A two-dimensional electron and a repulsive charge in a magnetic field and a parabolic dot, with a flux line: moment bounds

In effective atomic units H = ½(p + A)² + 2r² + 1/r in the continuum plane, with A_φ = 1.5r + (1/3)/r and no spin. Enclose E, the lowest level that goes as e^(imφ) with m = −1 and vanishes at the origin.

Bounds are rounded outwards (lower ones down, upper ones up). Gaps and percentages come from the printed numbers.

The radial potential is (2/9)/r² + 1/r − 1 + 3.125r². Without the charge, the lowest radial function is g = r^(2/3) exp(−1.25r²), at 19/6. Write E = 19/6 − b. Then b < 0, and g as a trial gives b ≥ −1.63 > −2.5.

The true radial function ψ is positive, so μⱼ = ∫rʲgψ dr are moments of a positive measure. Testing the equation against rʲg gives (b + 2.5j)μⱼ₊₁ = −μⱼ + ½j(j + 4/3)μⱼ₋₁. From μ₀ = 1,
  μ₁ = −1/b
  μ₂ = (−μ₁ + (7/6)μ₀)/(b + 2.5) = (6 + 7b)/[3b(5 + 2b)]
  μ₃ = (−μ₂ + (10/3)μ₁)/(b + 5) = (−56 − 27b)/[3b(5 + 2b)(5 + b)]
  μ₄ = (−μ₃ + (13/2)μ₂)/(b + 7.5) = (502 + 587b + 91b²)/[3b(5 + 2b)(5 + b)(15 + 2b)]
  μ₅ = (−μ₄ + (32/3)μ₃)/(b + 10) = (−28386 − 18305b − 2001b²)/[9b(5 + 2b)(5 + b)(15 + 2b)(10 + b)]
  μ₆ = (−μ₅ + (95/6)μ₄)/(b + 12.5) = (533672 + 641950b + 146217b² + 8645b³)/[9b(5 + 2b)(5 + b)(15 + 2b)(10 + b)(25 + 2b)]

So every Hankel determinant of the moments is positive. Each is cleared of positive factors here, and solved within the interval left so far.
  μ₀μ₂ − μ₁²: −15 + 7b² > 0, so b ≤ −1.4638.
  μ₁μ₃ − μ₂²: 660 + 285b − 167b² − 49b³ > 0, so b ≥ −1.5489.
  3×3, from μ₀ to μ₄: −110250 + 230625b + 366150b² + 25050b³ − 102160b⁴ − 35338b⁵ − 3136b⁶ > 0, so b ≤ −1.5215.
  3×3, from μ₁ to μ₅: 411714000 + 576960750b + 180410925b² − 101745150b³ − 89584660b⁴ − 25290982b⁵ − 3101158b⁶ − 138768b⁷ > 0, so b ≥ −1.5250.

To illustrate, take b a little off the final result. At b = −1.54, μ₁ to μ₅ are 0.649351, 0.538871, 0.469836, 0.508863 and 0.532236, and the matrix from μ₁ has pivots 0.649, 0.0226 and −0.43. At b = −1.51, μ₁ to μ₄ are 0.662252, 0.509510, 0.486532 and 0.471667, and the matrix from μ₀ has pivots 1.00, 0.0709 and −0.10. So both are excluded.

Exact root isolation continues this, with abs(b) taken at the last upper bound:
last moment | degree in b | b ≥ | b ≤ | gap/abs(b) | seconds
μ₂ | 2 | −1.63 | −1.46 | 0.11 | <0.001
μ₃ | 3 | −1.549 | −1.463 | 0.056 | 0.001
μ₄ | 6 | −1.549 | −1.521 | 0.018 | 0.002
μ₅ | 7 | −1.5250 | −1.5215 | 0.0023 | 0.003
μ₆ | 12 | −1.5250 | −1.5237 | 8.5e-4 | 0.006
μ₇ | 14 | −1.52393 | −1.52373 | 1.3e-4 | 0.008
μ₈ | 20 | −1.523925 | −1.523857 | 4.5e-5 | 0.02
μ₉ | 22 | −1.523870 | −1.523857 | 8.5e-6 | 0.02
μ₁₀ | 30 | −1.5238695 | −1.5238652 | 2.8e-6 | 0.04
μ₁₁ | 33 | −1.52386612 | −1.52386529 | 5.4e-7 | 0.04
So 4.69053195 ≤ E ≤ 4.69053279. First-order theory gives b ≈ −√2.5·Γ(7/6)/Γ(5/3) ≈ −1.625, which overstates the repulsion by 6.6%.